A sum of squares for two coupled anharmonic coordinates

(a) A particle in two dimensions has H = −∇² + V with V = x⁴/4 + 9y⁴ − x²y/4 (ħ²/2m = 1). E₀ is its lowest energy. Enclose E₀ between a sum of squares and a Gaussian.
(b) As in (a), with V = 2x⁴ + 9y⁴ − x²y/4.

Bounds are rounded outwards (lower ones down, upper ones up). Gaps and percentages come from the rounded numbers as printed.

(a) For any real vector field W, H = ΣAᵢ†Aᵢ + U with Aᵢ = ∂ᵢ + Wᵢ and U = V + div W − |W|². So E₀ ≥ min U.

W = (2x/3, 2y/3) has div W = 4/3 and |W|² = 4x²/9 + 4y²/9, so
  U = x⁴/4 + 9y⁴ − x²y/4 − 4x²/9 − 4y²/9 + 4/3
    = (1/4)(x² − 2y² − y/2 − 8/9)² + 8(y² − y/32 − 7/48)² + x²y² + (119/128)(y − 10/63)² + 2137/2268
and E₀ ≥ 2137/2268 > 0.942.

W = (x/2, 2y) has div W = 5/2 and |W|² = x²/4 + 4y², so
  U = x⁴/4 + 9y⁴ − x²y/4 − x²/4 − 4y² + 5/2
    = (1/4)(x² − y/2 − 1/2)² + 9(y² − 1/4)² + (7/16)(y − 1/7)² + 209/112
and E₀ ≥ 209/112 > 1.866.

W = (x/2, 2y − 1/20) has div W = 5/2 and |W|² = x²/4 + 4y² − y/5 + 1/400, so
  U = x⁴/4 + 9y⁴ − x²y/4 − x²/4 − 4y² + y/5 + 999/400
    = (1/4)(x² − y/2 − 1/2)² + 9(y² − 1/4)² + (7/16)(y + 3/35)² + 2617/1400
and E₀ ≥ 2617/1400 > 1.869.

W = (x/2, 2y − x²/20) has div W = 5/2 and |W|² = x⁴/400 − x²y/5 + x²/4 + 4y², so
  U = 99x⁴/400 + 9y⁴ − x²y/20 − x²/4 − 4y² + 5/2
    = (99/400)(x² − 10y/99 − 50/99)² + 9(y² − 13/54)² + (131/396)(y − 5/131)² + 81271/42444
and E₀ ≥ 81271/42444 > 1.914.

Upper bound. Let ψ² be Gaussian with variances (α, β) and mean (0, y₀), so that its kinetic energy is 1/(4α) + 1/(4β). Here ⟨V⟩ = 3α²/4 + 9y₀⁴ + 54y₀²β + 27β² − y₀α/4. With α = 1/2, β = 1/6 and y₀ = 0, E₀ ≤ (1/2 + 3/2) + (3/16 + 3/4) = 47/16 < 2.938.

So 1.914 ≤ E₀ ≤ 2.938, a gap of 36% of the zero-point energy (2.87). Numerically (uncertified) E₀ ≈ 2.8724. On the same scale the lower bounds 0.942, 1.866, 1.869 and 1.914 miss it by 67%, 35%, 35% and 33%, and the upper by 2.3%.

(b) W = (3x/2, 3y/2) has div W = 3 and |W|² = 9x²/4 + 9y²/4, so
  U = 2x⁴ + 9y⁴ − x²y/4 − 9x²/4 − 9y²/4 + 3
    = 2(x² − y/16 − 9/16)² + 9(y² − 11/72)² + (63/128)(y − 1/7)² + 8657/4032
and E₀ ≥ 8657/4032 > 2.14.

W = (x, 2y) has div W = 3 and |W|² = x² + 4y², so
  U = 2x⁴ + 9y⁴ − x²y/4 − x² − 4y² + 3
    = 2(x² − y/16 − 1/4)² + 9(y² − 1/4)² + (63/128)(y − 4/63)² + 2329/1008
and E₀ ≥ 2329/1008 > 2.31.

W = (5x/4, 2y) has div W = 13/4 and |W|² = 25x²/16 + 4y², so
  U = 2x⁴ + 9y⁴ − x²y/4 − 25x²/16 − 4y² + 13/4
    = 2(x² − y/16 − 25/64)² + 9(y² − 1/4)² + (63/128)(y − 25/252)² + 4793/2016
and E₀ ≥ 4793/2016 > 2.37.

Upper bound. Here ⟨V⟩ = 6α² + 9y₀⁴ + 54y₀²β + 27β² − y₀α/4. With α = 1/3, β = 1/6 and y₀ = 0, E₀ ≤ (3/4 + 3/2) + (2/3 + 3/4) = 11/3 < 3.67.

So 2.37 ≤ E₀ ≤ 3.67, a gap of 37% of the zero-point energy. Numerically (uncertified) E₀ ≈ 3.541. On the same scale the lower bounds 2.14, 2.31 and 2.37 miss it by 40%, 35% and 33%, and the upper by 3.6%.